Certified correlations of the spin-(½, 1) Heisenberg cross-coupled ladder with four-spin exchange

Each cell n ∈ ℤ has spins aₙ and bₙ of lengths ½ and 1 (ħ = 1), and

H = Σₙ [aₙ·aₙ₊₁ + bₙ·bₙ₊₁ + aₙ·bₙ + 2 (aₙ·bₙ₊₁ + bₙ·aₙ₊₁) + 0.5 (aₙ·bₙ₊₁)(bₙ·aₙ₊₁)].

Bound the mean of O = bₙ·bₙ₊₁, averaged over n, in every ground state, and then other correlations.

Bounds, including those on probabilities, are rounded outwards (lower ones down, upper ones up). Widths and probabilities come from the printed bounds.

The spectrum of O runs from −2 to 1. A matrix-product state of bond dimension χ = 48 has energy at most U = −3.4467 per cell. A ground state of H is a trial state for H + tΣₙO, so if that operator's energy is at least L(t), then t⟨O⟩ ≥ L(t) − U.

For t = 2, that operator is the sum of the translates of

K = 0.5 a₁·a₂ + 0.5 a₂·a₃ + 1.5 b₁·b₂ + 1.5 b₂·b₃ + a₁·b₁ − a₂·b₂ + a₃·b₃ + 1.5 a₁·b₂ + 0.5 a₂·b₃ + 0.5 b₁·a₂ + 1.5 b₂·a₃ + 0.25 (a₁·b₂)(b₁·a₂) + 0.25 (a₂·b₃)(b₂·a₃).

The lowest sectors of K begin at −6.144 for total spin ½, −6.267 for 3/2 and −4.523 for 5/2. So ⟨O⟩ ≥ (−6.267 + 3.4467)/2 ≥ −1.411.

For t = −0.5, take

K = 0.5 a₁·a₂ + 0.5 a₂·a₃ + 0.25 b₁·b₂ + 0.25 b₂·b₃ + 0.35 a₁·b₁ + 0.3 a₂·b₂ + 0.35 a₃·b₃ + 0.5 a₁·b₂ + 1.5 a₂·b₃ + 1.5 b₁·a₂ + 0.5 b₂·a₃ + 0.25 (a₁·b₂)(b₁·a₂) + 0.25 (a₂·b₃)(b₂·a₃).

The lowest sectors of K begin at −3.033 for total spin ½, −3.0543 for 3/2 and −2.393 for 5/2. So ⟨O⟩ ≤ (−3.055 + 3.4467)/(−0.5) ≤ −0.783.

Averaged over translations, any state's density matrix on the consecutive sites a₁, b₁, a₂, b₂, a₃, b₃, a₄, b₄, a₅ (written a₁…a₅) has equal marginals on its first and last seven spins. Minimizing the energy over all such matrices, at round values of t picked with hindsight from the optimization below, gives:

t | L(t) | ⟨O⟩
−1 | −2.894 | ≤ −0.552
−0.5 | −2.994 | ≤ −0.905
−0.2 | −3.3285 | ≤ −0.591
1 | −4.804 | ≥ −1.358
2 | −6.114 | ≥ −1.334
5 | −10.244 | ≥ −1.360

With t optimized for each side, and shown rounded, the interval closes as follows. Each row rests on separate certificates, which are not printed. Widths are fractions of the operator's spectral range.

best cluster tried of each length, by L(0) | L(0) | best t (lower, upper) | ⟨O⟩ | width | time
a₁…b₂ | −4.642 | 7.64, −0.80626 | −1.940 to 0.079 | 67% | 0.4 s
b₁…b₃ | −3.811 | 28, −0.769 | −1.471 to −0.891 | 19% | 0.1 s
a₁…b₃ | −3.660 | 3.85, −0.764 | −1.392 to −0.920 | 16% | 0.2 s
a₁…a₄ | −3.659 | 3.85, −0.765 | −1.392 to −0.922 | 16% | 0.2 s
a₁…b₄ | −3.659 | 3.85, −0.765 | −1.392 to −0.922 | 16% | 0.6 s
a₁…a₅ | −3.563 | 1.99, −0.68 | −1.334 to −0.936 | 13% | 4 s

Without any U, a₁…a₅ allows −1.501 to 1; with U = −2.62499 (χ = 1), −1.477 to 0.148; with U = −3.074 (χ = 2), −1.431 to −0.439; with U = −3.366 (χ = 4), −1.367 to −0.822; with U = −3.423 (χ = 8), −1.345 to −0.902.

The same method bounds other means. The last two columns, from the density matrix that gives L(0) and from the trial state, are uncertified.

operator | spectral range | proved on a₁…a₅ | width | at L(0) | trial state
aₙ·aₙ₊₁ | 1 | −0.367 to −0.085 | 28% | −0.247 | −0.231
bₙ·bₙ₊₁ | 3 | −1.334 to −0.936 | 13% | −1.186 | −1.153
aₙ·bₙ | 1.5 | 0.310 to 0.5 | 13% | 0.466 | 0.467
aₙ·bₙ₊₁ | 1.5 | −0.881 to −0.458 | 28% | −0.697 | −0.689
(aₙ·bₙ₊₁)(bₙ·aₙ₊₁) | 1.5 | 0.345 to 0.589 | 16% | 0.497 | 0.452
bₙ·aₙ₊₂ | 1.5 | 0.278 to 0.5 | 15% | 0.442 | 0.390
aₙ·aₙ₊₂ | 1 | 0.132 to 0.25 | 12% | 0.220 | 0.197
bₙ·bₙ₊₂ | 3 | 0.699 to 1 | 10% | 0.952 | 0.827
aₙ·bₙ₊₂ | 1.5 | 0.277 to 0.5 | 15% | 0.442 | 0.390

These averages over n have consequences. The term aₙ·bₙ has a positive mean energy, at least 0.310. The spins aₙ and bₙ₊₁ add up to ½ with mean probability 63.8 to 92.1%.